Zero-point isotope shift between ⁶Li²⁸Si⁻ and ⁷Li²⁸Si⁻

The ³Σ⁻ state of ⁶Li²⁸Si⁻, not rotating and with electron spin ignored, is modelled in cm⁻¹ on the whole line by

H = −4.9033 d²/dx² + V, V = 6890y² + 300y³ + 400y⁴ − 100y⁵, y = 1 − e⁻ˣ < 1.

Here x = 1.2(r − 2.538) for a bond length r in Å, and the reduced mass 4.9507 u gives the kinetic coefficient K = 4.9033. V was fitted to B3LYP/def2-TZVPPD energies from 2.13 to 3.38 Å (rms error 5 cm⁻¹ about its unrounded minimum) and made to keep a single well outside that range; the rounded numbers define H.

For ⁷Li²⁸Si⁻ (reduced mass 5.6093 u) V is the same and K = 4.3276. With E(K) the lowest eigenvalue, bound Δ = E(4.9033) − E(4.3276), and the rms spread of r in ⁶Li²⁸Si⁻. All claims are about this model, not about experiment.

Bounds, including derived ones and any figure marked "at least", are rounded outwards (lower ones down, upper ones up). Percentages of Δ come from the printed bounds, and ⟨V⟩ is the printed upper bound less the kinetic energy.

Sturm's theorem gives V ≥ 6854.6(y + 0.0004)² − 0.15, a Morse curve, so at each K used below

E(K) ≥ 1.0004√(6854.6K) − K/4 − 0.15.

This is 182.028 for ⁶Li²⁸Si⁻ and 171.069 for ⁷Li²⁸Si⁻. The state exp(−px − be⁻ˣ) has kinetic energy Kp/2. For ⁶Li²⁸Si⁻, p = 37.13 and b = 37.6 give 91.02976 and ⟨V⟩ ≈ 91.80900, so E ≤ 182.83876, with energy variance 1.118. For ⁷Li²⁸Si⁻, p = 39.53 and b = 40 give 85.53501 and ⟨V⟩ ≈ 86.28995, so E ≤ 171.82496, with energy variance 0.8776. From V ≥ 6880(y + 0.001)² − 1, the next levels are at least 539.5 and 507.4. Temple's inequality subtracts 1.118/356.66 and 0.8776/335.58, leaving the lower bounds 182.83561 and 171.82233.

Subtracting gives 10.2 ≤ Δ ≤ 11.8 with the Morse bound. But H is linear in K, so E(K) is concave, and the slope Δ/0.5757 lies between those of chords reaching a distance h further out on either side, to fictitious masses. Errors in E are then multiplied by 0.5757/h, while curvature costs more as h grows. With h = 0.6, the Morse formula gives E(5.5033) ≥ 192.775 and E(3.7276) ≥ 158.829, so

(192.775 − 182.83876)/0.6 ≤ Δ/0.5757 ≤ (171.82496 − 158.829)/0.6, or 9.5 ≤ Δ ≤ 12.5.

The table repeats this with three grades of bound on E, each also calculated at the fictitious masses. The last multiplies the trial state by a sextic in y (5 ms per mass), which gives [182.8377266, 182.8377268] and [171.8240941, 171.8240943] for the two real ones.

Δ from | Morse | Temple | Temple, 7 functions
subtraction | [10.2, 11.8] | [11.0106, 11.0165] | [11.0136323, 11.0136327]
h = 2 | [9.4, 13.3] | [9.7, 13.2] | [9.7, 13.2]
h = 0.6 | [9.5, 12.5] | [10.3, 11.9] | [10.3, 11.9]
h = 0.2 | [8.1, 13.7] | [10.56, 11.52] | [10.56, 11.51]
h = 0.04 | [−2, 23] | [10.61, 11.44] | [10.65, 11.40]
h = 0.009 | [−42, 60] | [10.4, 11.6] | [10.67, 11.38]

With the Morse bound, subtraction (15% of Δ) beats the best chords (27%, at h = 0.6). With Temple's, subtraction (0.054% of Δ) beats the best chords (7.5%, at h = 0.04). With 7 functions, subtraction (3.6×10⁻⁶% of Δ) beats the best chords (6.4%, at h = 0.009). The table's best ends give 11.0136323 ≤ Δ ≤ 11.0136327 cm⁻¹. The harmonic rule √6890·(√4.9033 − √4.3276) = 11.1271 is too high by at least 0.11; less the Morse term 0.5757/4 it is 10.9832, too low by at least 0.030.

The slope dE/dK is ⟨−d²/dx²⟩. Chords to K = 4.9033 ± 0.005, with 11 functions, put it between 18.541 and 18.5506, so Heisenberg's inequality gives Var x ≥ 1/(4·18.5506). In the other direction, the sum rule Σₙ(Eₙ − E₀)|x₀ₙ|² = 4.9033 gives Var x ≤ 4.9033/(E₁ − E₀). From V ≥ 6900(y + 0.002)² − 4, E₂ ≥ 886, and Lehmann's method with 10 functions proves E₁ − E₀ ≥ 359.222. Dividing by the scale 1.2 Å⁻¹, the rms spread of r in ⁶Li²⁸Si⁻ lies in [9.674, 9.737] pm. A grid solution has 9.706 pm, with 1.3% of the sum rule beyond n = 1 (both uncertified). The harmonic value 9.6243 pm is too low by at least 0.049 pm.

Gaps and ratios use the printed bounds unless stated. Intermediate decimals and uncertified values are each rounded from full precision, but the Morse term is subtracted from the harmonic rule as printed.